Two electrons in an oblate quantum dot

Two electrons in a trap with frequencies 1, 1 and 1.8 have the relative Hamiltonian H = p² + ¼[x² + y² + 3.24z²] + λ/r on ℝ³, in oscillator units, with λ = 20. E₁ ≤ E₂ ≤ … are its triplet levels that are odd in z, with angular momentum 0 about that axis.

Bounds, including ρ, are rounded outwards (lower ones down, upper ones up). Gaps come from the printed numbers.

At λ = 0, the levels 1.8(i + ½) + (j + 1), with i odd and j = 0, 2, …, begin with 3.7 at (1, 0), 5.7 at (1, 2), 7.3 at (3, 0), 7.7 at (1, 4), 9.3 at (3, 2), 9.7 at (1, 6), 10.9 at (5, 0), 11.3 at (3, 4), 11.7 at (1, 8) and 12.9 at (5, 2). The tangent 20/r ≥ 30/3.47 − 10r²/3.47³ takes 0.95735 off each squared trap frequency, leaving modes 1.5108 and 0.2065. So E₁ ≥ 11.118 from 8.6455 + 1.5 × 1.5108 + 1 × 0.2065 and E₂ ≥ 11.531 from 8.6455 + 1.5 × 1.5108 + 3 × 0.2065.

Trial functions are rᵏ Y(l, m = 0) exp(−0.325r²), with θ the angle from the z axis and |l| ≤ k ≤ D. H sends rᵏ to [l(l + 1) − k(k + 1)]rᵏ⁻² + λrᵏ⁻¹ + (1.3k + 1.95)rᵏ + (−0.1725 + 0.56 cos²θ)rᵏ⁺², and between l = 1, 3 and 5, cos²θ has diagonal 3/5, 23/45, 59/117 and couplings √(12/175) and √(400/6237).

Levels rise with λ, and if Eₙ₊₁ ≥ ρ, a state with mean η < ρ and variance σ² proves Eₙ ≥ η − σ²/(ρ − η). So start from E₁₀ ≥ 12.9, and raise λ while the Ritz value of E₉ (D = 28) stays under that.
λ | Ritz values just below η | η − σ²/(ρ − η) | from here on
3 | 10.45, 10.78, 12.16, 12.36 | 12.7031 − (3.7×10⁻⁹)/(12.9 − 12.7031) | E₉ ≥ 12.703
3.5 | 9.16, 10.62, 10.97, 12.35 | 12.5485 − (5.0×10⁻¹¹)/(12.703 − 12.5485) | E₈ ≥ 12.548
4 | 9.10, 9.38, 10.80, 11.15 | 12.5188 − (5.0×10⁻¹¹)/(12.548 − 12.5188) | E₇ ≥ 12.518
7.5 | 8.92, 10.38, 10.85, 11.97 | 12.4430 − (3.4×10⁻¹⁰)/(12.518 − 12.4430) | E₆ ≥ 12.442
8.5 | 7.92, 9.32, 10.73, 11.24 | 12.2953 − (7.3×10⁻¹¹)/(12.442 − 12.2953) | E₅ ≥ 12.295
11 | 8.88, 10.27, 11.59 | 12.1703 − (1.8×10⁻¹¹)/(12.295 − 12.1703) | E₄ ≥ 12.17
12.5 | 9.42, 10.82 | 12.0970 − (1.8×10⁻¹¹)/(12.17 − 12.0970) | E₃ ≥ 12.096
16 | 10.59 | 12.0335 − (4.1×10⁻¹²)/(12.096 − 12.0335) | E₂ ≥ 12.033

At λ = 20, take ρ = 12.033. The same inequality, Temple's, now bounds E₁ from the unrounded η and σ². E₁'s gap is relative to its Coulomb shift 8.12.
D | functions | E₁ | σ² for E₁ | gap | time
4 | 6 | ≤ 12.353 | 1.4 | – | 5 ms
6 | 12 | [6.69, 11.94] | 0.50 | 65% | 7 ms
8 | 20 | [11.21, 11.84] | 0.12 | 7.8% | 10 ms
12 | 42 | [11.8058, 11.8158] | 0.0022 | 0.12% | 20 ms
16 | 72 | [11.815502, 11.815567] | 1.4×10⁻⁵ | 0.00080% | 30 ms
24 | 156 | [11.815565389, 11.815565390] | 1.3×10⁻¹⁰ | 1.2×10⁻⁸% | 90 ms
Neither 5.7 nor 11.531 could have served as Temple's ρ for E₁. E₁'s trial state has weights 0.3752, 0.4589, 0.1408, 0.0225, 0.0024, 0.0002 in l = 1, 3, 5, 7, 9, 11, and under 0.0001 in each other l.